Weighted cluster bounds for the ionic t–V model on the square bilayer at n = 1/2

Spinless fermions move on an infinite two-dimensional lattice with sites A, B, C and D in each cell. Each cell's bonds, with the far end's cell offset in brackets, are of two types:
  α: A–C, B–D, C–A(1,0), D–B(1,0), C–A(0,1), D–B(0,1), C–A(1,1), D–B(1,1)
  β (between the layers): A–B, C–D
Each site has five bonds.

  H = Σ_bonds [−t T_ij + V q_i q_j] + Σ_sites ε q_i,

with T_ij = c†_i c_j + h.c. and q_i = n_i − ½. Here t = 1 and V = 1; ε = 0.25 on A and D; ε = −0.25 on B and C. There are n = 1/2 fermions per site, or 2 per cell, and e is the ground-state energy per site. How well do clusters of 2 to 14 sites bound e from below?

Bounds are rounded outwards (lower ones down, upper ones up), and levels are rounded down unless marked “about”. Unless stated otherwise, gaps and percentages come from the printed numbers.

Single bonds. Sharing each site's terms equally among its bonds writes H as a sum of two-site operators h.
  α, 8 per cell (1 = A, 2 = C): h = −T_12 + q_1 q_2 + 0.05 q_1 − 0.05 q_2. With N = 0 to 2 fermions the lowest levels are 0.25, −0.25 − 0.05√401 ≥ −1.2513 and 0.25.
  β, 2 per cell (1 = A, 2 = B): the same h as α.
The minima add, so e ≥ [8 × (−1.2513) + 2 × (−1.2513)]/4 ≥ −3.1283.

Upper bounds come from trial states. Uncorrelated sites, filled at random so as to minimize just the on-site terms, have energy −0.75. A Hartree–Fock state with about equal densities on equivalent sites gives e ≤ −1.1761. Separate strips holding 13/15 of the bonds, in matrix-product states of bond dimension 50, give e ≤ −1.1257. A gap is the distance from a lower bound to −1.1761, relative to the energy −0.75 + 1.1761 = 0.4261 gained over the uncorrelated sites.

Anderson's clusters. Averaging a ground state over the lattice's symmetries keeps its energy and gives equivalent terms equal means. The equivalent sites are A ~ D and B ~ C. So if a cluster operator h has the same total coefficient, for each type of term, as one cell of H − μ Σ q_i, then 4e = ⟨h⟩, which is at least the lowest level λ of h over all sectors of particle number. Each bound has its own best μ, and a cluster's means refer to a mixture of the lowest states of h with the right density. The table gives the lower bound on e when each total is shared equally, and when the shares are optimized. Sites are named by position, so B10 is site B of cell (1,0).
row | sites | shape | bonds | largest sector | equal weights | optimized | gap | seconds
(a) | A00 B00 C00 | path | 1α 1β | 3 | −2.5541 | −2.5541 | 323% | <0.1
(b) | A00 B00 C00 D00 | 4-ring | 2α 2β | 6 | −2.5086 | −2.5086 | 313% | <0.1
(c) | A00 C00 D00 A01 | star | 2α 1β | 6 | −1.7952 | −1.7952 | 145% | <0.1
(d) | A00 B00 C00 D00 A01 | 4-ring, one dangling site | 3α 2β | 10 | −1.9890 | −1.7802 | 142% | 0.1
(e) | A00 C00 D00 A01 A10 | star | 3α 1β | 10 | −1.5136 | −1.5136 | 79% | <0.1
(f) | A00 B00 C00 D00 A01 B01 | two 4-rings | 4α 3β | 20 | −1.8956 | −1.7761 | 141% | 0.1
(g) | A00 C00 D00 A01 A10 A11 | star | 4α 1β | 20 | −1.3647 | −1.3647 | 44% | <0.1
(h) | C00 D00 A01 B01 C01 D01 A11 | three 4-rings | 6α 3β | 35 | −1.5803 | −1.5082 | 78% | 0.2
(i) | A00 B00 C00 D00 A01 A10 A11 | 4-ring, three dangling sites | 5α 2β | 35 | −1.5321 | −1.3492 | 41% | 0.1
(j) | C00 D00 A01 B01 C01 D01 A11 B11 | six 4-rings | 8α 4β | 70 | −1.5062 | −1.5062 | 77% | <0.1
(k) | A00 B00 C00 D00 A01 A10 A11 B11 | two 4-rings, two dangling sites | 6α 3β | 70 | −1.5728 | −1.3390 | 38% | 0.2
(l) | A00 C00 D00 A01 B01 C01 D01 A11 B11 | six 4-rings, one dangling site | 9α 4β | 126 | −1.4783 | −1.4356 | 61% | 0.4
(m) | A00 B00 C00 D00 A01 B01 A10 B10 A11 | three 4-rings, one dangling site | 7α 4β | 126 | −1.5600 | −1.3292 | 36% | 0.2
(n) | A00 B00 C00 D00 A01 B01 C01 D01 A11 B11 | seven 4-rings | 10α 5β | 252 | −1.4935 | −1.3981 | 52% | 0.4
(o) | A00 B00 C00 D00 A01 B01 A10 B10 A11 B11 | four 4-rings | 8α 5β | 252 | −1.5351 | −1.3167 | 33% | 0.2
(p) | C00 D00 A01 B01 C01 D01 A10 B10 C10 D10 A11 B11 | eleven 4-rings | 14α 6β | 924 | −1.4123 | −1.3506 | 41% | 0.6
(q) | A00 B00 C00 D00 A01 B01 C01 A10 B10 C10 A11 B11 | six 4-rings | 12α 5β | 924 | −1.4449 | −1.3046 | 30% | 2
(r) | A00 B00 C00 D00 A01 B01 C01 D01 A10 B10 C10 D10 A11 B11 | twelve 4-rings | 16α 7β | 3432 | −1.4109 | −1.2831 | 25% | 13
(s) | A00 C00 D00 A01 C01 D01 A10 C10 D10 A11 B11 C11 D11 A12 | seven 4-rings, one dangling site | 15α 5β | 3432 | −1.3751 | −1.2748 | 23% | 25
With equal weights (d), (f), (h), (i), (j), (k), (l), (m), (n), (o), (p), (q), (r) and (s) each lose to some smaller cluster. Optimized, (i) with 7 sites beats every equal-weight row. At equal size, optimized (c) beats (b), (e) beats (d), (g) beats (f), (i) beats (h), (k) beats (j), (m) beats (l), (o) beats (n), (q) beats (p) and (s) beats (r) despite having fewer bonds.

Number the sites as listed, from 1. Row (d) has bonds α 13 24 35, β 12 34. Its optimized weights, at μ = 0.53, round to
  h = −3.96 T_13 − 0.15 T_24 − 3.89 T_35 − 0.19 T_12 − 1.81 T_34 + 4.05 q_1 q_3 + 0.01 q_2 q_4 + 3.94 q_3 q_5 − 0.39 q_1 q_2 + 2.39 q_3 q_4 − 0.27 q_1 − 0.12 q_4 − 0.17 q_5 − 0.02 q_2 − 1.54 q_3.
With 0, 1, 2, … fermions the lowest levels are about 3.56, −7.121, −7.121, −7.120, −7.125, 1.44. The proved minimum gives e ≥ −7.1253/4 ≥ −1.7814. A separate certificate, not shown, has less rounded coefficients, and its own minimum over all particle numbers gives −1.7802.

Row (f) has bonds α 13 24 35 46, β 12 34 56. Its optimized weights, at μ = 0, round to
  h = −4(T_13 + T_35)/2 − 4(T_24 + T_46)/2 − 0.09(T_12 + T_56)/2 − 1.91 T_34 + 4(q_1 q_3 + q_3 q_5)/2 + 4(q_2 q_4 + q_4 q_6)/2 − 0.63(q_1 q_2 + q_5 q_6)/2 + 2.63 q_3 q_4 − 0.2(q_1 + q_5)/2 + 0.7 q_4 + 0.2(q_2 + q_6)/2 − 0.7 q_3.
The levels are about 2.50, −4.23, −7.106, −7.104, −7.106, −4.23, 2.50. The proved minimum gives e ≥ −7.1063/4 ≥ −1.7766. A separate certificate with less rounded coefficients gives −1.7761.

Row (m) has bonds α 13 24 35 37 39 46 48, β 12 34 56 78. In its certificate, at μ = 0.72, h is the sum over rows of the coefficient times the average of the operators.
operators | equal share | mean at equal shares (uncertified) | optimized coefficient, rounded
T_ij on α bonds, total −8:
  T_13, T_35, T_37 | 3/7 | 0.47 | −5.65
  T_24, T_46, T_48 | 3/7 | 0.54 | −0.42
  T_39 | 1/7 | 0.50 | −1.93
T_ij on β bonds, total −2:
  T_12, T_56, T_78 | 3/4 | 0.62 | −0.38
  T_34 | 1/4 | 0.001 | −1.62
q_i q_j on α bonds, total 8:
  q_1 q_3, q_3 q_5, q_3 q_7 | 3/7 | −0.10 | 5.95
  q_2 q_4, q_4 q_6, q_4 q_8 | 3/7 | −0.12 | 0.55
  q_3 q_9 | 1/7 | −0.11 | 1.5
q_i q_j on β bonds, total 2:
  q_1 q_2, q_5 q_6, q_7 q_8 | 3/4 | −0.15 | −0.75
  q_3 q_4 | 1/4 | −0.03 | 2.75
q_i on A and D, total −0.94:
  q_1, q_5, q_7 | 3/5 | −0.19 | −0.51
  q_4 | 1/5 | −0.12 | −0.21
  q_9 | 1/5 | −0.15 | −0.22
q_i on B and C, total −1.94:
  q_2, q_6, q_8 | 3/4 | 0.18 | −0.02
  q_3 | 1/4 | 0.11 | −1.92
The levels are about 3.94, −5.21, −5.315, −5.312, −5.317, −5.317, −5.310, −5.316, −5.22, 1.06. The proved minimum gives e ≥ −5.3170/4 ≥ −1.3293. A separate certificate with less rounded coefficients gives −1.3292. Equal weights let ⟨T_12⟩ exceed ⟨T_34⟩ by 0.62, and the optimum brings both to about 0.34.

Reweighting (m) gains 0.2308, or 60% of its gap at equal weights. By the unrounded bounds of separate runs, reweighting only q_i q_j gives 44% of that gain, only T_ij gives 43% and only q_i gives 3%. Reweighting all but q_i q_j gives 69%, all but T_ij gives 49% and all but q_i gives 82%.

The gap 0.1531 of (m) splits among the terms of H by the difference of their uncertified means:
term | coefficient per site | mean in the bound | in the best trial state | part of the gap
T_ij on α bonds | −2 | 0.414 | 0.282 | 0.264
T_ij on β bonds | −0.5 | 0.342 | 0.277 | 0.033
q_i q_j on α bonds | 2 | −0.120 | −0.153 | −0.066
q_i q_j on β bonds | 0.5 | −0.105 | −0.152 | −0.024
q_i on A and D | 0.125 | −0.148 | −0.365 | −0.027
q_i on B and C | −0.125 | 0.148 | 0.365 | −0.027

Result: −1.2748 ≤ e ≤ −1.1761, a gap of 23%. The lower bound comes from row (s), by a separate certificate that is not shown.